Ground-state bootstrap of an anharmonic well in a magnetic field

A spinless particle of unit mass and charge moves in ℝ², with ħ = 1, in a uniform field B = 3 across the plane. H = ½(p − A)² + V, with A = ½B(−y, x) and
  V = 0.5x⁴ + 2y² + y⁴ − 0.25x²y² − 0.5x³.
Bound the ground energy E₀ on both sides.

Bounds, including those on V and trial energies, are rounded outwards (lower ones down, upper ones up). Widths, growth factors and percentages come from the printed numbers, and keep two significant digits.

Expanded,
  H = 0.5p_x² + 0.5p_y² − 1.5xp_y + 1.5yp_x + 0.5x⁴ − 0.25x²y² + y⁴ − 0.5x³ + 1.125x² + 3.125y².
Means are averaged over the symmetry y → −y with complex conjugation. The equations of motion are
  i[H, x] = p_x + 1.5y
  i[H, y] = p_y − 1.5x
  i[H, p_x] = 1.5p_y − 2x³ + 0.5xy² + 1.5x² − 2.25x
  i[H, p_y] = −1.5p_x + 0.5x²y − 4y³ − 6.25y
and stationarity gives
  O = y: ⟨p_y⟩ − 1.5⟨x⟩ = 0
  O = p_x: 1.5⟨p_y⟩ − 2⟨x³⟩ + 0.5⟨xy²⟩ + 1.5⟨x²⟩ − 2.25⟨x⟩ = 0
  O = xy: ⟨xp_y⟩ + ⟨yp_x⟩ − 1.5⟨x²⟩ + 1.5⟨y²⟩ = 0
  O = xp_x: ⟨p_x²⟩ + 1.5⟨xp_y⟩ + 1.5⟨yp_x⟩ − 2⟨x⁴⟩ + 0.5⟨x²y²⟩ + 1.5⟨x³⟩ − 2.25⟨x²⟩ = 0
  O = yp_y: ⟨p_y²⟩ − 1.5⟨xp_y⟩ − 1.5⟨yp_x⟩ + 0.5⟨x²y²⟩ − 4⟨y⁴⟩ − 6.25⟨y²⟩ = 0
No operator lowers the ground energy, so ⟨O†[H, O]⟩ ≥ 0:
  O = x − iy: −⟨xp_y⟩ + ⟨yp_x⟩ + 1.5⟨x²⟩ + 1.5⟨y²⟩ + 1 ≥ 0
  O = p_x + ip_y: −1.5⟨p_x²⟩ − 1.5⟨p_y²⟩ + 2⟨x³p_y⟩ + 0.5⟨x²yp_x⟩ − 0.5⟨xy²p_y⟩ − 4⟨y³p_x⟩ − 1.5⟨x²p_y⟩ + 2.25⟨xp_y⟩ − 6.25⟨yp_x⟩ + 2.75⟨x²⟩ + 5.75⟨y²⟩ − 1.5⟨x⟩ + 4.25 ≥ 0
  O = p_x − ip_y: 1.5⟨p_x²⟩ + 1.5⟨p_y²⟩ − 2⟨x³p_y⟩ − 0.5⟨x²yp_x⟩ + 0.5⟨xy²p_y⟩ + 4⟨y³p_x⟩ + 1.5⟨x²p_y⟩ − 2.25⟨xp_y⟩ + 6.25⟨yp_x⟩ + 2.75⟨x²⟩ + 5.75⟨y²⟩ − 1.5⟨x⟩ + 4.25 ≥ 0
  O = p_x − ix: −⟨p_x²⟩ + 1.5⟨xp_y⟩ − 1.5⟨yp_x⟩ − 2⟨x⁴⟩ + 0.5⟨x²y²⟩ + 1.5⟨x³⟩ + 0.75⟨x²⟩ − 0.25⟨y²⟩ − 1.5⟨x⟩ + 1.625 ≥ 0
  O = p_y − iy: −⟨p_y²⟩ + 1.5⟨xp_y⟩ − 1.5⟨yp_x⟩ + 0.5⟨x²y²⟩ − 4⟨y⁴⟩ − 0.25⟨x²⟩ − 0.25⟨y²⟩ + 3.625 ≥ 0
Products of x and p are Weyl-ordered.

The lowest Landau level and V ≥ −0.053, which a sum of squares proves, give E₀ ≥ 1.447. With mixed moments, H equals 1.9 + v†Gv, where the positive pivots of G's Gaussian elimination show that it is a sum of squares:
  v = (p_y, ip_x, y², x², iy, x, 1), G = [0.5, −0.365, 0, 0, −1.26, −0.75, 0; −0.365, 0.5, −0.067, 0.033, 0.75, 0.772, −0.0711; 0, −0.067, 1, −0.125, 0.049, 0, −0.093; 0, 0.033, −0.125, 0.5, −0.024, −0.25, −0.189; −1.26, 0.75, 0.049, −0.024, 3.311, 1.73, 0.052; −0.75, 0.772, 0, −0.25, 1.73, 1.503, 0.033; 0, −0.0711, −0.093, −0.189, 0.052, 0.033, 0.132], pivots ≈ 0.50, 0.23, 0.98, 0.48, 0.012, 0.0011, 0.020
So E₀ ≥ 1.9.

By themselves, squares O†O with O above weight 2 add nothing, since their leading terms can't cancel. They count in the rows that impose both ⟨O†O⟩ ≥ 0 and ⟨O†[H, O]⟩ ≥ 0. The weights are 1 for x and y and 2 for each momentum. The table has the least and greatest ⟨H⟩ that the constraints allow, for all O up to a weight, from exactly checked semidefinite duals. The width between them is relative to E₀ − min V ≈ 2.16.

constraints | free moments | lower | upper | width | seconds
squares only | 16 | 1.92 | none | — | 0.01
both, weight 2 | 13 | 1.92 | 2.42 | 0.23 | 0.03
both, weight 3 | 27 | 2.1061 | 2.133 | 0.012 | 0.1
both, weight 4 | 43 | 2.107965 | 2.10830 | 1.6×10⁻⁴ | 0.4
both, weight 5 | 70 | 2.10797682 | 2.10797714 | 1.5×10⁻⁷ | 3

A trial state with 46 oscillator states a mode gives E₀ ≤ 2.10797686. With constraints left out at weight 3, each bound's distance from the opposite end of the best interval, [2.10797682, 2.10797686], grows by the factor in brackets:

restriction | lower | upper
momenta appear in no product | 2.097 (×5.8) | 2.42 (×12)
no O above weight 2 mixes variables | 2.094 (×7.4) | 2.140 (×1.3)
⟨O†[H, O]⟩ ≥ 0 only to weight 2, stationarity kept | 1.92 (×100) | 2.42 (×12)
⟨O†O⟩ only to weight 2 | 1.92 (×100) | 2.42 (×12)

With ⟨H⟩ at most the trial state's energy, the constraints bound other means, beside uncertified values.

mean of | certified at weight 3 | an optimum with squares only
L = xp_y − yp_x | [0.232, 0.264] | 0.35
x² + y² | [0.586, 0.607] | 0.72
x | [0.302, 0.332] | 0.28
x² − y² | [0.265, 0.286] | 0.40
(x² + y²)² | [0.710, 0.737] | 0.68

The trial states (x + iy)ᵐ exp(−(x² + y²)/4v) have energies
  m = 0: 0.25/v + 4.25v + 4.25v² ≤ 2.270 at v = 0.2
  m = 1: 0.5/v − 1.5 + 8.5v + 12.75v² ≤ 3.207 at v = 0.19
At B = 0, weight 3 and a trial state put the ground energy in [1.5670, 1.5701], so the diamagnetic shift is in [0.53787, 0.54098]. Keeping the zero-field state adds B²⟨x² + y²⟩/8 ≈ 0.782, which is 45% above the shift's upper bound. In other fields, at weight 3:

B | E₀ | ⟨xp_y − yp_x⟩
1.5 | [1.713, 1.746] | [0.106, 0.147]
4.5 | [2.654, 2.677] | [0.34, 0.46]
6 | [3.288, 3.307] | [0.48, 0.64]